Delsarte–Yudin bounds for 50 particles on the sphere S² with the double-Gaussian potential exp(−r²) − 0.5 exp(−3r²)

N = 50 classical particles lie on the unit sphere in ℝ³, and r is the chord between two. The energy E sums exp(−r²) − 0.5 exp(−3r²) over all 1225 pairs, and E₀ is its minimum. Particles may coincide.

Bounds are rounded outwards (lower ones down, upper ones up). Gaps and the slack on the trial come from the printed bounds, and shares of the slack are rounded so that they add up.

Write exp(−r²) − 0.5 exp(−3r²) as f(t), with t = x·y = 1 − r²/2. The zonal polynomials of S² are P₁ = t, P₂ = (3t² − 1)/2, P₃ = (5t³ − 3t)/2, P₄ = (35t⁴ − 30t² + 3)/8, P₅ = (63t⁵ − 70t³ + 15t)/8, … By the addition theorem, each structure factor S_k = 1 + (1/25) Σ_pairs P_k(t) is a sum of squares. For h = Σ c_k P_k,
E = 1250 c₀ − 25 h(1) + Σ_pairs (f − h) + 25 Σ_(k≥1) c_k S_k,
so E₀ ≥ 1250 c₀ − 25 h(1) if h ≤ f and c₁, c₂, … ≥ 0. Numerically f = 0.204 + 0.291 P₁ + 0.117 P₂ − 0.0115 P₃ − 0.0422 P₄ − 0.0313 P₅ − 0.0162 P₆ + … The negative P₃ term rules out h = f.

Linear programs find h, and interval arithmetic proves h ≤ f. The dual optimum (uncertified) gives a particle w partners at each contact point t, and its first negative S_k shows the least degree worth trying next.
degree | t (w) with w ≥ 0.01 | f(t) | lower bound | next S_k ≤ −0.002 (k ≤ 30) | seconds
1 | −0.02 (49) | 0.129 | 157.8 | S₂ = −23 | 0.05
2 | −1 (6.2), −0.112 (33.8), 1 (9) | 0.018, 0.108, 0.5 | 206.25 | S₅ = −2.9 | 0.02
5 | −0.97 (6.9), −0.096 (33.2), 1 (8.9) | 0.019, 0.111, 0.5 | 206.507 | – | 0.05

The best of 300 descents puts the particles on 6 sites, to within r = 0.02: 2 sites holding 9 and 4 sites holding 8. Pairs of sites lie at t = −0.999 (×3), −0.040 (×1), −0.019 (×4), −0.0005 (×2), 0.020 (×4), 0.041 (×1). Its S_k start 0.0049, 0.021, 0.16, 29, 0.085, 6.2. Its verified energy gives 206.507 ≤ E₀ ≤ 207.341. Random positions average 249.60, so the correlation energy (the amount that the upper bound saves) is 42.26. Relative to the correlation energy, the gap is 117% at degree 1, 2.6% at 2 and 2.0% at 5.

A short certificate is exactly
h = 0.17519 + 0.2371 P₁ + 0.0839 P₂ + 0.0038 P₅,
with h ≤ f proved on 10 subintervals. It has h(1) = 0.49999 against f(1) = 0.5, so E₀ ≥ 206.487. Its slack on the trial is 0.854. From unrounded values, the S_k supply 9.5% of that, including S₁ (3.4%) and S₂ (5.1%). The table shares out the rest, assigning the trial's pairs to the nearest local minimum of f − h.
t | P₁, P₂, P₅ | f | h | pairs | share of slack
−0.971 | −0.971, 0.914, −0.607 | 0.01941 | 0.01936 | 208 | 2.9%
−0.096 | −0.096, −0.486, −0.172 | 0.11100 | 0.11098 | 833 | 87.4%
1 | 1, 1, 1 | 0.50000 | 0.49999 | 184 | 0.2%

The same h gives E₀ ≥ 0.087595N² − 0.249995N for every N.
N | lower | trial's sites × occupancy | upper
48 | 189.819 | 1×9 + 4×8 + 1×7 | 190.636
49 | 198.065 | 1×9 + 5×8 | 198.856
50 | 206.487 | 2×9 + 4×8 | 207.341
51 | 215.084 | 3×9 + 3×8 | 215.956
52 | 223.857 | 4×9 + 2×8 | 224.764

Must particles come close? If all pairs have r ≥ r₀, h ≤ f is only needed there, and degree 30 gives E ≥ 206.576 for r₀ = 0.02, E ≥ 206.933 for r₀ = 0.05 and E ≥ 209.31 for r₀ = 0.1. The last exceeds the upper bound, so every ground state has a pair with r < 0.1.